Consistent marginals for a spin-½ chain with XX, XZ and ZX terms

Each site n ∈ ℤ has a spin ½, with Pauli matrices Xₙ, Yₙ, Zₙ, and

H = Σₙ [−XₙXₙ₊₁ − XₙZₙ₊₁ − ZₙXₙ₊₁].

Bound the ground-state energy per site, e, by requiring a cluster's density matrix to look translation invariant.

Gaps and percentages come from the printed, rounded numbers, unless stated otherwise.

On sites 1…5, sharing each term equally among its copies gives

K = −(1/4) (X₁X₂ + X₂X₃ + X₃X₄ + X₄X₅ + X₁Z₂ + X₂Z₃ + X₃Z₄ + X₄Z₅ + Z₁X₂ + Z₂X₃ + Z₃X₄ + Z₄X₅),

whose translates add up to H. The lowest of the 32 levels of K is −(2 + √2)/2 ≈ −1.70711. So e ≥ −1.7072 (bounds are verified and rounded outwards). Averaged over translations, the true state has the same reduced density matrix (marginal) on sites 1…4 and on 2…5, and minimizing ⟨K⟩ under that condition raises the bound to −1.6882. To see what matters, each row below requires one more operator to have the same mean on all its copies in the cluster. Each was picked for its gain and simplicity, from up to 13 tried at that step.

operator | copies' means in the previous optimal density matrix | e ≥ | part of the full gain so far | lost if only this row is dropped (from unrounded values)
YₙYₙ₊₁ | 0.36, 0.19, 0.19, 0.36 | −1.6973 | 52% | 38%
XₙXₙ₊₁ | 0.627, 0.607, 0.607, 0.627 | −1.6970 | 54% | 34%
ZₙZₙ₊₁ | 0.092, 0.063, 0.063, 0.092 | −1.6919 | 81% | 25%
YₙYₙ₊₂ | 0.0001, 0.045, 0.0001 | −1.6904 | 88% | 6%
XₙZₙ₊₁ | 0.537, 0.532, 0.531, 0.542 | −1.6902 | 89% | 0.9%

The multipliers of these conditions add terms that cancel between translates. Rounded, they give the certificate

K′ = −0.1 X₁X₂ − 0.38 X₂X₃ − 0.46 X₃X₄ − 0.06 X₄X₅ − 0.24 X₁Z₂ − 0.28 X₂Z₃ − 0.26 X₃Z₄ − 0.22 X₄Z₅ − 0.24 Z₁X₂ − 0.26 Z₂X₃ − 0.26 Z₃X₄ − 0.24 Z₄X₅ + 0.2 Y₁Y₂ − 0.18 Y₂Y₃ − 0.2 Y₃Y₄ + 0.18 Y₄Y₅ + 0.16 Z₁Z₂ − 0.14 Z₂Z₃ − 0.18 Z₃Z₄ + 0.16 Z₄Z₅ − 0.04 Y₁Y₃ + 0.06 Y₂Y₄ − 0.02 Y₃Y₅.

The lowest of the 32 levels of K′ is −1.69084. So e ≥ −1.6909. The last row's −1.6902 uses the multipliers before rounding, and the full −1.6882 uses all the conditions, in separate certificates.

Matrix-product states of bond dimension χ give e ≤ −1.6770 (χ = 2) and −1.6776 (χ = 4 to 32). The best product state found has −1.6180, so the correlation energy is about 0.0596. The table's three lower bounds impose no condition, equal means for the terms of H, and equal marginals. The gap from the third to −1.6776 is given relative to the correlation energy.

cluster | states | no condition | terms of H | marginals | gap | time
1, 2 | 4 | −2.237 | −2.237 | −2.237 | 939% | 0.4 s
1, 2, 3 | 8 | −1.733 | −1.733 | −1.733 | 93% | 0.01 s
1…4 | 16 | −1.777 | −1.733 | −1.733 | 93% | 0.02 s
1…5 | 32 | −1.7072 | −1.691 | −1.6882 | 18% | 0.03 s
1…6 | 64 | −1.716 | −1.6882 | −1.6882 | 18% | 0.1 s
1…7 | 128 | −1.698 | −1.6819 | −1.6802 | 4.4% | 2 s

Hence −1.6802 ≤ e ≤ −1.6776. The lower bound comes from the marginals on sites 1…7, by a separate certificate that is not printed. On sites 1…7, operators outside H close 40% of the gap left at −1.6819.

uncertified mean (a selection) | optimum on 5 spins | on 7 | trial state
XₙXₙ₊₁ | 0.620 | 0.635 | 0.643
XₙZₙ₊₁ | 0.534 | 0.523 | 0.517
ZₙXₙ₊₁ | 0.534 | 0.523 | 0.517
YₙYₙ₊₁ | 0.231 | 0.202 | 0.187
ZₙZₙ₊₁ | 0.087 | 0.112 | 0.125

The optimum has entropy 1.00 bits on sites 1…5 but 1.12 on 1…4, a drop that no translation-invariant state can have. On 1…7 the drop is 0.11 bits.

With coefficient g on O = ZₙXₙ₊₁, equal marginals within sites 1…6 and freshly optimized trial states with χ ≤ 16 give:

g | e ≥ | e ≤ | product state | gap | ⟨O⟩ at the optimum | in the trial state
−0.25 | −1.3198 | −1.3177 | −1.3004 | 12% | 0.437 | 0.431
−0.5 | −1.4343 | −1.4302 | −1.4014 | 14% | 0.477 | 0.468
−1 | −1.6882 | −1.6776 | −1.6180 | 18% | 0.534 | 0.517
−1.5 | −1.965 | −1.944 | −1.846 | 21% | 0.570 | 0.548
−2 | −2.256 | −2.224 | −2.081 | 22% | 0.594 | 0.568